A donor at the centre of a square quantum well in a magnetic field

An electron between hard walls at z = 0 and 2.5 has H = ½(p + A)² − 1/r, with r measured from z = 1.25 on the axis, and A = (−y, x), in effective atomic units. In the continuum, enclose E, the lowest level with L_z = 0 that is even about the midplane, measured from (2/25)π² + 1.

Bounds are rounded outwards (lower ones down, upper ones up), with the costs Δ rounded down, and θ and the lowest K up. Percentages come from the printed bounds, and the one after “at most” is rounded up.

With ρ the distance in the plane, 1/r ≤ 1/ρ, and dropping the diamagnetic term gives the two-dimensional level n = 1/2, E ≥ −2 − 1, the last term being B(L_z − 1)/2.

Subband n is sin(nπz/2.5). The next six subbands of even parity, 3, 5, 7, 9, 11 and 13, cost 8, 24, 48, 80, 120 and 168 times (2/25)π² more than the lowest, or at least Δ = 6.31, 18.9, 37.8, 63.1, 94.7 and 132. Hydrogen's ground state and the diamagnetic inequality give ⟨1/r⟩ ≤ √(2⟨K⟩) for the whole kinetic energy K. The ratio of that bound to K's excess over the threshold falls as K grows. So in the higher subbands it is greatest at their lowest K, about 8.11, where it's √16.22/6.31 ≤ θ = 0.64. So 0.36Δ is left after the attraction. Let V(ρ) be the elements of 1/r from the lowest subband, with V₁ the diagonal one. Keeping that subband alone, the planar well of depth V₁ bounds E from above. Completing a square with each higher subband's remaining cost gives the deeper well W = V₁ + ΣV²/(0.36Δ), which bounds it from below. The table shows three of the V. Its W sums five, unrounded, and charges the rest of the variance to the sixth Δ.
ρ | 1/ρ | V₁ | V to 3 | V to 5 | V to 7 | variance of 1/r | W | 0.66/ρ + 0.25 + 0.5ρ²
0.1 | 10.0 | 3.86 | −2.0 | 1.2 | −0.82 | 6.8 | 5.92 | 6.86
0.2 | 5.00 | 2.82 | −1.1 | 0.49 | −0.26 | 1.6 | 3.40 | 3.57
0.3 | 3.33 | 2.25 | −0.69 | 0.23 | −0.097 | 0.54 | 2.47 | 2.50
0.4 | 2.50 | 1.87 | −0.46 | 0.11 | −0.039 | 0.23 | 1.97 | 1.98
0.5 | 2.00 | 1.60 | −0.32 | 0.053 | −0.017 | 0.11 | 1.65 | 1.70
0.7 | 1.43 | 1.24 | −0.17 | 0.011 | −0.0050 | 0.029 | 1.26 | 1.44
0.9 | 1.11 | 1.01 | −0.099 | −3.9e-4 | −0.0025 | 0.0099 | 1.01 | 1.39
1 | 1.00 | 0.923 | −0.078 | −0.0022 | −0.0021 | 0.0061 | 0.925 | 1.41
2 | 0.500 | 0.488 | −0.013 | −0.0017 | −6.0e-4 | 1.7e-4 | 0.488 | 2.58
The last column is proved to exceed W, so E ≥ −1 − 0.25 − 0.66²/(2·0.5²) ≥ −2.13. The mean squared separation along z is 6.25·(1/12 − 0.5/π²) ≈ 0.204, so far out V₁ ≈ 1/ρ − 0.102/ρ³.

Fine staircases put V₁'s level between −1.435 and −1.420, so E ≤ −1.420. All the V² add up to the variance of 1/r in the lowest subband, so W's sum can stop after a few terms, with the remainder charged to the next Δ:
terms | next Δ | lower | gap/binding | seconds
0 | 6.31 | −1.991 | 40% | 0.4
1 | 18.9 | −1.747 | 23% | 0.4
2 | 37.8 | −1.712 | 21% | 0.4
3 | 63.1 | −1.702 | 20% | 0.4
5 | 132 | −1.696 | 19% | 0.4
So one subband misses at most 20% of the binding energy, which is taken at the upper bound. The staircases' own error is 5.4% of the last gap.

The one-subband state has ⟨ρ⟩ ≈ 0.684 and ⟨V₁⟩ ≈ 1.57, and ⟨V²⟩/Δ is 0.43/6.31 ≈ 0.068 for 3, 0.14/18.9 ≈ 0.0074 for 5, 0.071/37.8 ≈ 0.0019 for 7, 0.042/63.1 ≈ 6.7e-4 for 9 and 0.028/94.7 ≈ 3.0e-4 for 11 (uncertified).

Scaling the whole geometry, with each E measured from its own subband:
width | θ | lower | upper | gap/binding
0.75 | 0.19 | −2.0373 | −2.0127 | 1.2%
1.5 | 0.37 | −1.7563 | −1.6811 | 4.5%
2 | 0.51 | −1.678 | −1.534 | 9.4%
2.5 | 0.64 | −1.696 | −1.420 | 19%
3 | over 0.75 | not tried | – | –